Hydrogen in a hard sphere with a field gradient and a magnetic field

In atomic units and without spin, H = ½(p + A)² − 1/r − 0.6(2z² − x² − y²), with A = ½(−y, x, 0), in the continuum ball r < 2, with ψ = 0 at its wall. Enclose E, the lowest level with L_z = −2 and even parity in z. Levels are counted within that sector.

Bounds are rounded outwards (lower ones and floors down, upper ones up). Gaps come from the printed numbers.

Split off U = −0.6(2z² − x² − y²) + 0.125(x² + y²), which is at least −4.8 in the ball. The rest, including ½L_z, separates, and local energies bound its first levels:
level | orbital | at least | with U = −4.8
1 | 3d | 2.327 | −2.473
2 | 5g | 6.646 | 1.846
3 | 4d | 8.314 | 3.514
4 | 7i | 12.139 | 7.339

Try f = r²(2 − r)Y(2, −2), where Y(ℓ, m) are normalized spherical harmonics with Condon–Shortley signs.
  (2z² − x² − y²)Y(2, −2) = r²[−(4/7)Y(2, −2) + (2√3/7)Y(4, −2)], and ⟨r²⟩ = 112/55.
  (x² + y²)Y(2, −2) = r²[(6/7)Y(2, −2) − (2√3/21)Y(4, −2)], and ⟨r²⟩ = 112/55.
With ⟨½p²⟩ = 9/2 and ⟨1/r⟩ = 3/4, E ≤ 4.5 − 0.75 − 1 + 192/275 + 12/55 ≤ 3.667, and the variance is 10.49. Temple's bound E ≥ ⟨H⟩ − variance/(ρ − ⟨H⟩) needs a floor ρ under level 2 but above ⟨H⟩, and 1.846 is too low.

To raise it, replace U by sU − 4.8(1 − s), so that every level rises with s. A floor ρ for one level then stays valid at larger s. There, each negative root of (H − ρ)v = μ(H − ρ)²v in a basis gives a floor ρ + 1/μ for one of the levels below (Lehmann). With 56 polynomials, and each s chosen beforehand from their Ritz values:
s | floor used | new floors, from level 1 | seconds, given the matrices
0.65 | 7.339 for level 4 | 1.102, 4.843, 7.084 | 0.003
1 | 7.084 for level 3 | 2.986, 6.420 | 0.002
With ρ = 6.420 as the floor for level 2, the single function f gives about 3.6664 − 10.49/2.754, so E ≥ −0.2. Four orthogonal functions, each normalized, do better:
function | row of H | row of H² | coefficient
r²(2 − r)Y(2, −2) | 3.6664, 2.1410, −0.6884, 0 | 23.9327, 55.7371, −9.1592, −5.1409 | 30
r²(2 − r)(r − 7/5)Y(2, −2) | 2.1410, 10.9433, −0.4270, −0.5278 | 55.7371, 233.0697, −12.8621, −22.5526 | −7
r⁴(2 − r)Y(4, −2) | −0.6884, −0.4270, 7.9743, 4.4516 | −9.1592, −12.8621, 119.8126, 260.1255 | 4
r⁴(2 − r)(r − 11/7)Y(4, −2) | 0, −0.5278, 4.4516, 20.5280 | −5.1409, −22.5526, 260.1255, 951.1577 | −1
That mixture has ⟨H⟩ ≈ 2900.5725/966 ≈ 3.0027, ⟨H²⟩ ≈ 8852.2058/966 ≈ 9.1638 and variance 0.148, so 2.959 ≤ E ≤ 3.003.

Lehmann's lower bound is Temple's for the best mixture. Here it and Ritz's upper bound use polynomials in r, x, y and z that vanish at the wall, and Δ ≈ 3.43 is the distance to level 2.
degree | functions | Lehmann from 6.420 | Ritz | gap/Δ | seconds, given the matrices
3 | 1 | −0.2 | 3.7 | 1.1 | 0.003
4 | 2 | 2.94 | 3.09 | 0.044 | 0.003
5 | 4 | 2.963 | 3.021 | 0.017 | 0.003
6 | 6 | 2.9849 | 2.9892 | 0.0013 | 0.003
7 | 9 | 2.9862 | 2.9873 | 3.2e-4 | 0.003
9 | 16 | 2.986405 | 2.986418 | 3.8e-6 | 0.003
11 | 25 | 2.98640833 | 2.98640876 | 1.3e-7 | 0.003
The first floor, 1.846, is below E itself.

The best function has ⟨2z² − x² − y²⟩ ≈ −0.614 (f has −1.16) and ⟨x² + y²⟩ ≈ 1.31 (f has 1.75), and its largest weights are 0.9735 on Y(2, −2), 0.0262 on Y(4, −2), 2.9e-4 on Y(6, −2) and 1.5e-6 on Y(8, −2) (uncertified).

Scaling the applied fields:
factor | steps in s | level 2's floor before | after | lower | upper
0.1 | 1 | 7.066 | 7.521 | 3.28704 | 3.28705
0.3 | 1 | 5.906 | 7.271 | 3.21171 | 3.21172
0.7 | 2 | 3.586 | 6.780 | 3.07830 | 3.07831
1 | 2 | 1.846 | 6.420 | 2.98640 | 2.98641
1.3 | 3 | 0.106 | 6.070 | 2.89333 | 2.89334